Temple and Schur bounds for V₅ as a ring of 5

All 5 sites are V⁴⁺ (s = 1/2). H = Σ J Sᵢ·Sⱼ over 5 bonds (model values, cm⁻¹):
J = 40 on 1–5, 2–3, 3–4, 4–5
J = 36 on 1–2
Bound E(S), the lowest energy of total spin S, and find the ground state's spin.

Bounds are rounded outwards (lower ones down, upper ones up), and the squared elements w and the terms of Schur's sum are rounded up. Errors and differences come from the printed numbers.

With S(…) summing spins, H is H₀ = 40 S(1,4)·S₅ + 40 S₂·S₃ plus V = 36 S₁·S₂ + 40 S₃·S₄. If S(1,4), S(1,4,5) and S(2,3) have spins a, b and c, H₀ has Kambe's levels ε = −20 a(a+1) + 20 b(b+1) + 20 c(c+1) − 45. Piece by piece,
  36 S₁·S₂ ≥ −36×(1/2)×(1/2 + 1) = −27
  40 S₃·S₄ ≥ −40×(1/2)×(1/2 + 1) = −30
So V ≥ −27 − 30 = −57.

By Weyl, a sector's nth level is at least its nth ε − 57; ρ is this bound for n = 2. Its first Kambe state has ⟨H⟩ = η ≥ E, where each bond of V adds J × projection factors × the dot product of the groups it joins. V's squared elements w to other states follow from 6j symbols, and only nonzero ones are listed. Temple gives E ≥ η − Σw/(ρ − η) if η < ρ. The Schur complement gives E ≥ L if L < ρ and Σ w/(ε − 57 − L) ≤ η − L.

S = 1/2, 5 multiplets: (a, b, c) = (1, 1/2, 0) at ε = −70, (0, 1/2, 0) at −30, (1, 1/2, 1) at −30, (0, 1/2, 1) at 10, …
  η = −70 + 0 + 0 = −70, and ρ = −87.
  To (1, 1/2, 1) at −30: w = (36 − 40)²×1/12 < 1.3334
  To (0, 1/2, 1) at 10: w = (36 + 40)²×1/16 = 361
  To (1, 3/2, 1) at 30: w = (36 − 40)²×1/24 < 0.66667
  Temple fails, as η ≥ ρ.
  Schur: L = −87.17 works, as 1.3334/0.17 + 361/40.17 + 0.66667/60.17 ≤ 7.8436 + 8.9869 + 0.0111 = 16.8416 ≤ 17.17.

S = 3/2, 4 multiplets: (a, b, c) = (1, 1/2, 1) at ε = −30, (1, 3/2, 0) at −10, (0, 1/2, 1) at 10, (1, 3/2, 1) at 30.
  η = −30 + 36×(2/3)×(1/2)×(1/2) + 40×(1/2)×(2/3)×(1/2) = −52/3, between −17.334 and −17.333, and ρ = −67.
  To (1, 3/2, 0) at −10: w = (36 − 40)²×1/48 < 0.3334
  To (0, 1/2, 1) at 10: w = (36 − 40)²×1/48 < 0.3334
  To (1, 3/2, 1) at 30: w = (36 + 40)²×5/144 < 200.6
  Temple fails, as η ≥ ρ.
  Schur: L = −67.01 works, as 0.3334/0.01 + 0.3334/20.01 + 200.6/40.01 ≤ 33.34 + 0.017 + 5.014 = 38.371 ≤ 49.676.

S = 5/2, 1 multiplet: (a, b, c) = (1, 3/2, 1) at ε = 30.
  η = 30 + 36×(1/3)×(1/2)×(3/2) + 40×(1/2)×(1/3)×(3/2) = 49, which is E.

Diagonalization certifies −74.579 ≤ E(1/2) ≤ −74.578. Errors from that upper end, relative to η − E ≈ −70 + 74.578 = 4.578, with Schur and Ritz keeping the lowest Kambe states exactly:
  Weyl: ≥ −127 (1145%)
  1 state: ≥ −87.17 (275%), ≤ −70 (100%)
  3 states: ≥ −80.89 (138%), ≤ −70.22 (95.2%)
  4 states: ≥ −75.84 (28%), ≤ −74.45 (2.8%)
Second-order perturbation theory, −70 − 1.3334/40 − 361/80 − 0.66667/100 ≈ −74.553, is too high by 0.55% of η − E.

So S = 1/2 is lowest, by between −67.01 + 74.578 = 7.568 and −17.333 + 74.579 = 57.246 cm⁻¹.